Barta's bound for the Heisenberg model on a 12-site fragment of the simple cubic lattice

For 12 spins 1/2, H = Σ Sᵢ·Sⱼ over 18 bonds: 1–2, 1–3, 1–6, 2–4, 2–7, 3–4, 3–5, 3–8, 4–9, 5–10, 6–7, 6–8, 7–9, 8–9, 8–10, 8–12, 9–11, 10–11. Bound the lowest energy E with total Sᶻ = 0, and the step from E to the lowest energy with Sᶻ = 1.

Bounds are rounded outwards (lower ones down, upper ones up) unless marked “about”. Errors and the step's range come from the printed bounds.

Rotating the sublattice {1,4,5,7,8,11} by π about z (Marshall) makes every exchange element −1/2, so E ≥ min Hψ/ψ for any ψ > 0 on the 924 configurations with 6 spins down. By Lieb–Mattis the ground state has spin (6 − 6)/2 = 0, so E is its energy. If a counts antiparallel bonds, ψ = 1 has Hψ/ψ = 4.5 − a. As a is at most 18 and averages 18×2×6×6/(12×11) = 108/11, −13.5 ≤ E ≤ −5.318.

Take ψ = tᵃ with t = 1.28. Exchanging an antiparallel bond's spins adds −½t^(the change in a) to the diagonal energy. The worst configuration at each a:
a | configurations | down spins of the worst | Hψ/ψ
18 | 2 | {1,4,5,7,8,11} | −4.5 − ½(2t⁻³ + 8t⁻⁴ + 4t⁻⁵ + 2t⁻⁶ + 2t⁻⁷) ≥ −7.455
15 | 8 | {1,4,5,7,8,10} | −3 − ½(t³ + 2t⁻² + 3t⁻³ + 6t⁻⁴ + 3t⁻⁵) ≥ −6.929
14 | 26 | {2,3,6,8,9,10} | −2.5 − ½(t⁴ + 2t⁻¹ + 4t⁻² + 4t⁻³ + 3t⁻⁴) ≥ −7.357
13 | 32 | {2,3,5,6,8,11} | −2 − ½(2t + 3 + 2t⁻¹ + 4t⁻² + t⁻³ + t⁻⁴) ≥ −7.207
12 | 94 | {1,3,7,8,9,10} | −1.5 − ½(t² + 2t + 5 + 2t⁻¹ + 2t⁻²) ≥ −7.491
11 | 156 | {2,3,4,6,8,10} | −1 − ½(2t³ + t² + t + 3 + 2t⁻¹ + 2t⁻²) ≥ −7.448
10 | 190 | {3,4,6,8,9,10} | −0.5 − ½(2t⁴ + 2t + 4 + 2t⁻¹) ≥ −7.246
9 | 188 | {3,5…9} | −½(t⁴ + 4t² + 4t) ≥ −7.179
8 | 138 | {5…10} | 0.5 − ½(2t⁴ + 2t³ + 2t² + t + 1) ≥ −7.060
7 | 60 | {1…5,11} | 1 − ½(t⁷ + 2t⁴ + t³ + t + 1 + t⁻¹) ≥ −7.079
6 | 26 | {1,3,5,6,8,10} | 1.5 − ½(2t⁵ + 2t⁴ + t³ + t²) ≥ −6.489
5 | 4 | {1,2,3,4,6,7} | 2 − ½(t⁴ + 3t³ + t²) ≥ −3.308
So E ≥ −7.491. Raising t worsens the row a = 12, and lowering it a = 18. Numerically, those values of a hold 14% and 22% of the true state's weight.

For comparison, H is the sum of the stars of 2, 3 and 5 bonds around {1,4,5,7,8,11}, with the minima −(2 + 2)/4, −(3 + 2)/4 and −(5 + 2)/4, so E ≥ −2×1 − 3×1.25 − 1.75 = −7.5.

The eigenvector certifies −6.76986 ≤ E ≤ −6.76985. Barta's and Rayleigh's bounds, each optimized, with parameters counted after symmetry and errors relative to that upper end:
  tᵃ (1 parameter): −7.489 (11%) and −6.561 (3.1%)
  a factor per bond (11 parameters): −7.251 (7.1%) and −6.651 (1.8%)
  + pairs at distance 2 (28 parameters, 0.1 s): −7.074 (4.5%) and −6.716 (0.80%)
  + all pairs (33 parameters, 0.1 s): −7.010 (3.5%) and −6.730 (0.59%)
Rayleigh's best t is about 1.360, and at its unrounded value Barta's bound is about −9.5.

With 5 spins down, such functions give [−6.776, −6.4]. So by them alone the singlet–triplet gap lies between −6.776 + 6.73 = −0.046 and −6.4 + 7.01 = 0.61, which doesn't even show its sign. That sector's eigenvector certifies [−6.43611, −6.43610], and the two eigenvectors narrow the difference to [0.33374, 0.33376].